Ground state of 18 particles with the Yukawa repulsion exp(−2r)/r on an open cylinder

18 identical classical particles lie on the cylinder ρ = 1, 0 ≤ z ≤ 1 (ρ is the distance from the z axis). Each of the 153 pairs adds v = exp(−2r)/r, with r the straight-line distance. Enclose the lowest energy E₀ over all configurations.

Bounds, including the cost of any other n, are rounded outwards (lower ones down, upper ones up). Gaps come from the printed bounds.

The tangent in r² at r = 1.63 gives v ≥ 0.073715 − 0.018881r² (rounded outwards). All points lie in a ball of squared radius 1.25, so Σ_pairs r² ≤ 405, and E₀ ≥ 3.63. A regular 18-gon at ρ = 1 has the distances 0.347, 0.684, 1, 1.286, 1.532, 1.732, 1.879, 1.97, 2. Unrounded, they give v = 1.44, 0.372, 0.135, 0.0595, 0.0305, 0.0181, 0.0124, 0.00988, 0.00916, so E₀ ≤ 37.5.

The best of 600 numerical descents (point group D9d), with its particles grouped by place on the meridian, and with distances and energies from the unrounded positions:
particles | ρ | z | azimuths φ (°) | nearest r | Σv within
9 | 1 | 0 | 0 40 80 120 160 200 240 280 320 | 0.684 | 4.136511
9 | 1 | 1 | 20 60 100 140 180 220 260 300 340 | 0.684 | 4.136511
Pairs between rows add 3.218082. The total, verified and rounded up, gives E₀ ≤ 11.49111.

Let K(x, x′) = Σ_m K_m(s, s′) cos m(φ − φ′), s being the place on the meridian. If each K_m is a positive semidefinite form in a few functions of s, then Σ_ij K, with i = j included, is a sum of squares. Subtracting it and sharing the one-body terms among the pairs gives E₀ ≥ 153 min [v − 2K(x, x′) + W(x) + W(x′)] with W = −K(x, x)/17. With functions adapted to the trial configuration above, a semidefinite program picks K at sampled positions, and the minimum is then bounded rigorously on small cells that cover all positions. Its dual, the relaxed optimum, is a pair distribution that no configuration need have. The table gives its (uncertified) particle count and mean z in zones cut midway between the rows above. Gaps are relative to 18a|v′(a)| = 15.9, with a = 0.684 the median nearest distance.
functions for m = 0, 1, … | relaxed optimum | lower bound | gap | seconds
3 2 1 1 | 9.01 at ≈0, 8.99 at 1 | 6.70 | 30% | 3.4
4 2 2 2 2 1 | 9.01 at 0.01, 8.99 at 0.99 | 10.24 | 7.9% | 4.0
5 4 3 3 3 2 2 2 | 9 at 0.01, 9 at 0.99 | 11.4797 | 0.072% | 6.0
6 5 5 5 5 4 4 4 3 2 2 1 | 9 at ≈0, 9 at 1 | 11.48984 | 0.0080% | 5.9

A harmonic costs nothing on a thin ring where its own sum vanishes. On the trial's first row of 9, the unrounded angles give Σ_ij cos m(φ − φ′) = 0, 0, 0, 0, 0, 0, 0, 0, 81, 0, 0 for m = 1 to 11. Most of the best kernel's gap of 0.00127 is lost in passing from sampled positions to whole cells.

The number n of particles with z < 0.5 is 9 in the trial and 9 in the best kernel's relaxed optimum. Once n is fixed, pairs with two, one or no particles there can have separate minima. For n = 9 a new kernel gives 36 × 0.07430248 + 81 × 0.0758242 + 36 × 0.07426377 ≥ 11.49014. One more kernel is made for n = 0 to 8 together and one for n = 10 to 18 together (15 s in all), and each n takes the best bound from any kernel, the earlier ones included:
n | E, at least
0 to 6 | 12.45982
7 | 12.14390
8 | 11.77602
9 | 11.49014
10 | 11.76198
11 | 12.13535
12 to 18 | 12.45654
Every ground state thus has n = 9, and any other n costs at least 0.27 more. In all, 11.49014 ≤ E₀ ≤ 11.49111, a gap of 0.0061% against the tangent's 49%.